Lowest energy at 1 flux quantum per cell in an oblique lattice with plane group p2

A spinless charge in the infinite plane has H = (−i∇ − A)² + V, with

V = 0.2 C₁ + 0.05 C₂
C₁ = cos x
C₂ = cos(x + y)

The coordinates are the phases bᵢ·r of the cell's reciprocal basis, so ∇² = ∂x² + 0.5∂x∂y + 1.25∂y², with energies in units of ħ²b₁²/2m. Reciprocal vectors G = (h, j) have integer entries, and |G|² = h² + 0.5hj + 1.25j². Lengths are in units of 1/b₁. The field B = curl A is uniform, and B times the cell's area is 2π × 1. Bound the bottom E₀ of the spectrum.

Bounds are rounded outwards (lower ones down, upper ones up) unless marked ≈, and the factors exp(−X/2) and √(1 − exp(−X)) below are rounded up. Percentages come from the printed numbers.

The cell's area is 4π²/√1.1875, so B ≈ 0.17343508, and without V the Landau levels are (2n + 1)B. Term by term, V ≥ v = −(0.2×1 + 0.05×1) = −0.25. Hence E₀ ≥ B + v ≥ −0.0766. By the diamagnetic inequality, E₀ is also at least its value with no field, which plane waves put above −0.0202. To mix the two, let K = (−i∇ − A)² ≥ B and write H = 0.7K + (0.3K + V). The bracket is at least the bottom of −0.3∇² + V, which plane waves put above −0.0591. So E₀ ≥ 0.7B − 0.0591 ≥ 0.0623, better than either.

Let P project on the lowest Landau level. It turns a wave exp(iG·r) into exp(−X/2) times a unitary, with X = |G|²/2B. These are the waves of V and V²:

wave | G² | sum of coefficients' sizes ≤ | X | exp(−X/2) ≤
C₁ | 1 | 1 | 2.883 | 0.237
C₂ | 2.75 | 1 | 7.928 | 0.019
C₃ = cos y | 1.25 | 1 | 3.604 | 0.165
C₄ = cos 2x | 4 | 1 | 11.5 | 0.004
C₅ = cos(2x + y) | 6.25 | 1 | 18.0 | 0.001
C₆ = cos(2x + 2y) | 11 | 1 | 31.7 | 0.001

So ‖PVP‖ ≤ 0.2×0.237 + 0.05×0.019 = 0.04835. Each wave leaks out of the level with amplitude √(1 − exp(−X)), so the squared coupling to higher levels is at most (0.2×0.972 + 0.05×1)² ≤ 0.0598. It's also at most ‖PV²P‖, and
V² = 0.02125 + 0.01 C₃ + 0.02 C₄ + 0.01 C₅ + 0.00125 C₆
makes that at most 0.02125 + 0.01×0.165 + 0.02×0.004 + 0.01×0.001 + 0.00125×0.001 ≤ 0.0230. The two blocks of H are at least B − 0.04835 ≥ 0.12508 and 3B + v ≥ 0.27030. The 2×2 matrix with that diagonal and squared coupling 0.023 gives E₀ ≥ 0.0295, which is no improvement. From above, the level's Gaussian state damps each wave by exp(−X). Centred at (1, 0)π, where C₁ ≈ −1.000 and C₂ ≈ −1.000, it gives E₀ ≤ 0.1623.

The unitaries for (1, 0) and (0, 1) commute up to exp(±2πi × 1), so they reduce to plain phases exp(iθ₁) and exp(iθ₂). Now let P keep N levels. At each θ, Ritz's method gives an upper bound. Any E < (2N + 1)B + v is a lower one if no eigenvalue falls below it on subtracting [PV²P − (PVP)²]/[(2N + 1)B + v − E] (Schur). The best state's energy is stationary in θ, so a grid of half-spacing δ misses it by at most ½Σ|V(G)|(|h| + |j|)²δ² ≈ 0.200δ², an allowance that the lower bounds include.

N | (2N + 1)B + v | E₀ ≥ | E₀ ≤ | width/(B − E₀) | allowance for θ | time
1 | 0.27 | 0.0369 | 0.1252 | 136% | 0.00068 | 0.3 s
2 | 0.62 | 0.0870 | 0.1252 | 59% | 0.00068 | 0.3 s
4 | 1.31 | 0.1059 | 0.1129 | 11% | 7.5×10⁻⁵ | 0.6 s
8 | 2.70 | 0.10835 | 0.10898 | 0.97% | 8.4×10⁻⁶ | 0.9 s
32 | 11.02 | 0.1085000 | 0.1085085 | 0.013% | 8.4×10⁻⁶ | 2.1 s

So 0.1085000 ≤ E₀ ≤ 0.1085085, and the lattice lowers the energy by between 0.0649265 and 0.0649351. The lowest level's upper bound alone finds 74% of the proved 0.0649265. At other fields:

flux quanta | B | E₀ | B − E₀
0 | 0 | [−0.0202, −0.0201] | [0.0201, 0.0202]
1 | 0.17343508 | [0.1085000, 0.1085085] | [0.0649265, 0.0649351]
2 | 0.34687 | [0.2416, 0.2419] | [0.1049, 0.1053]